Ground-state bootstrap of a loop of three Josephson junctions

Superconducting islands 1 and 2 and the ground, 0, are joined by the junctions 1–0, 1–2 (flux phase π/2) and 2–0. A junction of the default area, 1, has capacitance C and Josephson energy 1, in units of e²/2C. A further capacitance C joins each of 1–0 and 2–0. H = 4nᵀc⁻¹n + V, where c is the capacitance matrix in units of C, nⱼ = −i ∂/∂φⱼ counts Cooper pairs, with no cut-off, and
  V = −cos φ₁ − cos φ₂ + sin(φ₁ − φ₂).
Bound the ground energy E₀ on both sides.

Bounds, including derived ones, are rounded outwards (lower ones down, upper ones up). Gaps and growth factors come from the printed numbers.

Here c = [3, −1; −1, 3], so the charging energy is 1.5n₁² + n₁n₂ + 1.5n₂². The ground state is invariant under (φ₁, φ₂) → (−φ₂, −φ₁). For an angle θ, write i[H, θ] = 2κm with [θ, m] = i, and V′ = i[m, V]. The stationarity of m sin tθ is the recursion 2κt⟨m cos tθ m⟩ = ⟨V′ sin tθ⟩ − ½κt³⟨cos tθ⟩. For instance, at t = 1:
  θ = φ₁: κ = 1.5, m = (3n₁ + n₂)/3, V′ = (3 sin φ₁ + sin φ₂ + 2 cos(φ₁ − φ₂))/3
    ⟨m cos θ m⟩ = (6 − 9⟨cos φ₁⟩ + 4⟨sin φ₂⟩ − 6⟨cos 2φ₁⟩ − 2⟨cos(φ₁ + φ₂)⟩ + 2⟨cos(φ₁ − φ₂)⟩ + 4⟨sin(2φ₁ − φ₂)⟩)/36
  θ = φ₁ − φ₂: κ = 2, m = 0.5n₁ − 0.5n₂, V′ = 0.5 sin φ₁ − 0.5 sin φ₂ + cos(φ₁ − φ₂)
    ⟨m cos θ m⟩ = (⟨cos φ₁⟩ + ⟨cos φ₂⟩ − 4⟨cos(φ₁ − φ₂)⟩ − ⟨cos(2φ₁ − φ₂)⟩ − ⟨cos(φ₁ − 2φ₂)⟩ + 2⟨sin(2φ₁ − 2φ₂)⟩)/16

For a real periodic F, H is the local energy ε = (H exp F)/exp F plus a positive form in the operators ∂ⱼ − ∂ⱼF. Take
  F = 0.34 cos φ₁ + 0.34 cos φ₂ − 0.33 sin(φ₁ − φ₂)
  ∂₁F = −0.34 sin φ₁ − 0.33 cos(φ₁ − φ₂)
  ∂₂F = −0.34 sin φ₂ + 0.33 cos(φ₁ − φ₂)
  ε = −0.2823 − 0.49 cos φ₁ + 0.1122 sin φ₁ − 0.49 cos φ₂ − 0.1122 sin φ₂ + 0.0867 cos 2φ₁ + 0.0578 cos(φ₁ + φ₂) − 0.0578 cos(φ₁ − φ₂) + 0.34 sin(φ₁ − φ₂) + 0.0867 cos 2φ₂ − 0.1122 sin(2φ₁ − φ₂) − 0.1122 sin(φ₁ − 2φ₂) − 0.1089 cos(2φ₁ − 2φ₂)
A sum of squares proves ε ≥ −1.22, so E₀ ≥ −1.22.

At level L, an operator O combines products of up to L of V's exponentials, and of up to L − 1 with one nⱼ. Every state has ⟨O†O⟩ ≥ 0, and the ground state is stationary and has ⟨O†[H, O]⟩ ≥ 0 too. The least and greatest ⟨H⟩ that they allow bound E₀, by exactly checked semidefinite duals. The gap is from the lower bound to the best trial energy, relative to the energy gained from V, −E₀ ≈ 0.821.

L | operators | lower, from ⟨O†O⟩ alone | lower | upper | gap | seconds
1 | 9 | −1.065 | −0.973 | none | 0.19 | 0.07
2 | 33 | −0.840 | −0.8222 | −0.101 | 0.0018 | 0.4
3 | 75 | −0.8219 | −0.82068930 | −0.508 | 1.0×10⁻⁶ | 4

Trial states give E₀ ≤ −0.699 (a product state) and E₀ ≤ −0.82068846 (all |nⱼ| ≤ 15). The bootstrap's upper bound can't pass about −0.743, the ground energy with n shifted by (0.5, 0.5), whose commutators are the same. With constraints left out at level 2:

restriction | lower | distance from the best trial energy grows by
no exponential multiplies an nⱼ | −0.856 | ×23
only multiples of one term's angle | −0.8249 | ×2.8
no product of two exponentials | −0.854 | ×22
no new operator uses φ₁ or φ₂ | −0.908 | ×58
no new operator uses φ₁ − φ₂ | −0.843 | ×15

The constraints bound other means too. The last two columns are uncertified.

mean of | certified at level 2, with ⟨H⟩ ≤ the trial energy | an optimum of ⟨O†O⟩ ≥ 0 at level 1 | product state
cos φ₁ | [0.497, 0.520] | 0.54 | 0.54
sin(φ₁ − φ₂) | [−0.455, −0.430] | −0.49 | −0.25
n₁² | [0.233, 0.258] | 0.20 | 0.21
n₁n₂ | [−0.103, −0.089] | −0.078 | 0 within 10⁻⁴
cos(φ₁ − φ₂) | [0.240, 0.263] | 0.29 | 0.23

O = −0.9 cos φ₁ − sin φ₁ + 0.9 cos φ₂ − sin φ₂ has zero mean, ⟨O[H, O]⟩ ≤ 3.687 and ⟨O²⟩ ≥ 2.004, so E₁ − E₀ ≤ 1.840 (diagonalization gives 1.608). With a flux phase of 0 on junction 1–2 instead, level 2 and a trial state put E₀ in [−1.0375, −1.0347], lower by at least 0.214. With a flux phase of π on junction 1–2 instead, level 2 and a trial state put E₀ in [−0.51061, −0.51019], higher by at least 0.310. Second-order perturbation theory gives −0.9167, which is provably too low. The harmonic approximation min V + ½Σω, with min V ≈ −2.5981 and ω ≈ 1.861, 2.280, gives −0.5276, which is provably too high.